6 + 4 unequal charges on the sphere S² with the inverse-cube repulsion 1/r³

10 classical particles lie on the unit sphere in ℝ³: 6 of kind A with charge q = 1 and 4 of kind B with charge q = 6. A pair at chord distance r has the energy qq′ times 1/r³. Enclose the lowest total energy E₀.

Bounds are rounded outwards (lower ones down, upper ones up). Unless stated otherwise, gaps come from the printed bounds, and shares of the gap are rounded so that they add up.

With t = x·y = 1 − r²/2, two unit charges have f(t) = 1/(2 − 2t)^(3/2). The zonal polynomials of S² are P₁ = t, P₂ = (3t² − 1)/2, P₃ = (5t³ − 3t)/2, P₄ = (35t⁴ − 30t² + 3)/8, … By the addition theorem, Σ_ij z_i z_j P_k(t_ij) ≥ 0 for any weights z.

First take z = q. Then any h = Σ c_k P_k ≤ f with c₁, c₂, … ≥ 0 gives E₀ ≥ [900c₀ − 150h(1)]/2, as Σq = 30 and Σq² = 150. That is the Delsarte–Yudin problem for M = 6 equal particles. If their low multipoles vanished, a particle's partners would have Σ t^j = M⟨t^j⟩ − 1, with the uniform average ⟨t^j⟩, that is −1, 1, −1, … The best h of degree m touches f at the nodes t of their Gauss or Radau rule, with weights w, and proves 75 Σ w f. The table uses the unrounded t and w.
m | t (w) | f(t) | lower bound
1 | −1/5 (5) | 0.2690 | 100.8
2 | −1 (1), 0 (4) | 0.1250, 0.3536 | 115.4

A single h touches f at the same t for all pairs, whatever their charges. Instead give pairs of the kinds a and b their own h_ab = c_ab + Σ G_k[a, b] P_k ≤ f. If the matrices G_k are positive semidefinite, each multipole term T_k = ½ Σ_ij q_i q_j G_k[a_i, a_j] P_k(t_ij) is nonnegative, and E is a constant plus Σ_pairs qq′(f − h_ab) + Σ T_k. A certificate of degree 4, checked in interval arithmetic, is
h_AA = 0.87219 + 1.7085 P₁ + 1.7109 P₂ + 1.1549 P₃ + 0.4053 P₄
h_AB = 0.63984 + 0.9601 P₁ + 0.644 P₂ + 0.2363 P₃ + 0.0144 P₄
h_BB = 0.46985 + 0.5396 P₁ + 0.2425 P₂ + 0.0484 P₃ + 0.0006 P₄
The G_k pass an exact positivity test, with determinants 0.00011, 0.00016, 5.9×10⁻⁵, 3.6×10⁻⁵. The constant is qq′c_ab for each pair, less ½q² Σ_k G_k[a, a] for each particle:
E₀ ≥ 15 × 0.87219 + 144 × 0.63984 + 216 × 0.46985 − 3 × 4.9796 − 72 × 0.8311 = 131.92941.

Semidefinite programs give the best certificates. The middle columns are the dual optimum's nearest shell with at least 0.05 partners, as t (partners), and are uncertified.
degree | A around A | A around B | B around B | lower bound | seconds
1 | 0.08 (5) | −0.089 (6) | −0.288 (3) | 103.0 | 0.07
2 | 0.413 (2.83) | 0.177 (5.1) | −0.157 (2.37) | 122.3 | 0.08
4 | 0.636 (1.57) | 0.314 (4.22) | −0.195 (2.47) | 131.95 | 0.2
5 | 0.629 (1.49) | 0.331 (4.03) | −0.133 (2.07) | 133.05 | 0.2
9 | 0.609 (1.37) | 0.343 (4.04) | −0.106 (1.73) | 133.42 | 0.3
16 | 0.608 (1.38) | 0.343 (4.04) | −0.105 (1.73) | 133.42 | 0.5

The best of 800 numerical descents (point group D2d) has its nearest pairs in these ranges (up to four in a row).
pairs | t (partners) | energy of all such pairs
A around A | 0.68 (1.33), −0.07 (0.67), −0.46 (1.33), −0.68 (1.33) | 10.071
A around B | 0.41 to 0.39 (2), 0.26 (2), −0.39 (1), −0.94 (1) | 71.622
B around B | −0.15 (2), −0.7 (1) | 52.813
So 133.42 ≤ E₀ ≤ 134.51. Relative to the upper bound, the gap is 14% with a single h of degree 2, and with matrices 23% at degree 1, 9.1% at 2, 1.9% at 4, 1.1% at 5, 0.81% at 9 and 0.81% at 16.

From unrounded values, the last gap comes from f − h on AB pairs (36%), T₄ (25%), f − h on AA pairs (16%), T₂ (13%) and other terms, each no larger (10% in all). In the degree-16 certificate, the top eigenvectors of G₁, G₂, …, times the charges, weight a B 3.15, 2.16, 1.09, −0.04, −1.08, −1.77 times as much as an A, against the charge ratio 6.